Delsarte–Yudin bounds for 33 particles on the sphere S² with the dome-shaped repulsion max(0, 1 − (r/1.7)²)²

N = 33 classical particles lie on the unit sphere in ℝ³, and r is the chord between two. The energy E sums max(0, 1 − (r/1.7)²)² over all 528 pairs, and E₀ is its minimum. Particles may coincide.

Bounds are rounded outwards (lower ones down, upper ones up). Gaps and the slack on the trial come from the printed bounds, and shares of the slack are rounded so that they add up.

Write max(0, 1 − (r/1.7)²)² as f(t), with t = x·y = 1 − r²/2. The zonal polynomials of S² are P₁ = t, P₂ = (3t² − 1)/2, P₃ = (5t³ − 3t)/2, P₄ = (35t⁴ − 30t² + 3)/8, P₅ = (63t⁵ − 70t³ + 15t)/8, … By the addition theorem, each structure factor S_k = 1 + (2/33) Σ_pairs P_k(t) is a sum of squares. For h = Σ c_k P_k,
E = 544.5 c₀ − 16.5 h(1) + Σ_pairs (f − h) + 16.5 Σ_(k≥1) c_k S_k,
so E₀ ≥ 544.5 c₀ − 16.5 h(1) if h ≤ f and c₁, c₂, … ≥ 0. Numerically f = 0.241 + 0.461 P₁ + 0.276 P₂ + 0.0360 P₃ − 0.0206 P₄ + 0.00554 P₅ + 0.00306 P₆ + … The negative P₄ term rules out h = f.

Linear programs find h, and interval arithmetic proves h ≤ f. The dual optimum (uncertified) gives a particle w partners at each contact point t, and its first negative S_k shows the least degree worth trying next.
degree | t (w) with w ≥ 0.01 | f(t) | lower bound | next S_k ≤ −0.002 (k ≤ 30) | seconds
1 | −0.031 (32) | 0.082 | 43.2 | S₂ = −15 | 0.03
2 | −1 (8), 0.29 (24) | 0, 0.259 | 102.65 | S₃ = −16 | 0.03
3 | −1 (5.5), 0 (22), 1 (4.5) | 0, 0.095, 1 | 108.676 | – | 0.04

The best of 300 descents puts the particles on 6 sites, to within r = 0.02: 3 sites holding 6 and 3 sites holding 5. Pairs of sites lie at t = −0.997 (×3), −0.053 (×3), −0.002 (×6), 0.060 (×3). Its S_k start 0.013, 0.00011, 0.34, 19, 0.17, 4.0. Its verified energy gives 108.676 ≤ E₀ ≤ 109.033. Random positions average 127.16, so the correlation energy (the amount that the upper bound saves) is 18.13. Relative to the correlation energy, the gap is 363% at degree 1, 35% at 2 and 2.0% at 3.

A short certificate is exactly
h = 0.22988 + 0.4705 P₁ + 0.2701 P₂ + 0.0295 P₃,
with h ≤ f proved on 13 subintervals. It has h(1) = 0.99998 against f(1) = 1, so E₀ ≥ 108.669. Its slack on the trial is 0.364. From unrounded values, the S_k supply 73.9% of that, including S₁ (28.6%) and S₃ (45.2%). The table shares out the rest, assigning the trial's pairs to the nearest local minimum of f − h.
t | P₁, P₂, P₃ | f | h | pairs | share of slack
−1 | −1, 1, −1 | 0 | −0.00002 | 90 | 13.2%
7×10⁻⁵ | 7×10⁻⁵, −0.5, −0.0001 | 0.09487 | 0.09486 | 363 | 12.5%
1 | 1, 1, 1 | 1.00000 | 0.99998 | 75 | 0.4%

The same h gives E₀ ≥ 0.11494N² − 0.49999N for every N.
N | lower | trial's sites × occupancy | upper
31 | 94.957 | 1×6 + 5×5 | 95.226
32 | 101.698 | 2×6 + 4×5 | 102.086
33 | 108.669 | 3×6 + 3×5 | 109.033
34 | 115.870 | 4×6 + 2×5 | 116.242
35 | 123.301 | 5×6 + 1×5 | 123.555

Must particles come close? If all pairs have r ≥ r₀, h ≤ f is only needed there, and degree 30 gives E ≥ 108.698 for r₀ = 0.05, E ≥ 108.849 for r₀ = 0.1 and E ≥ 109.633 for r₀ = 0.2. The last exceeds the upper bound, so every ground state has a pair with r < 0.2.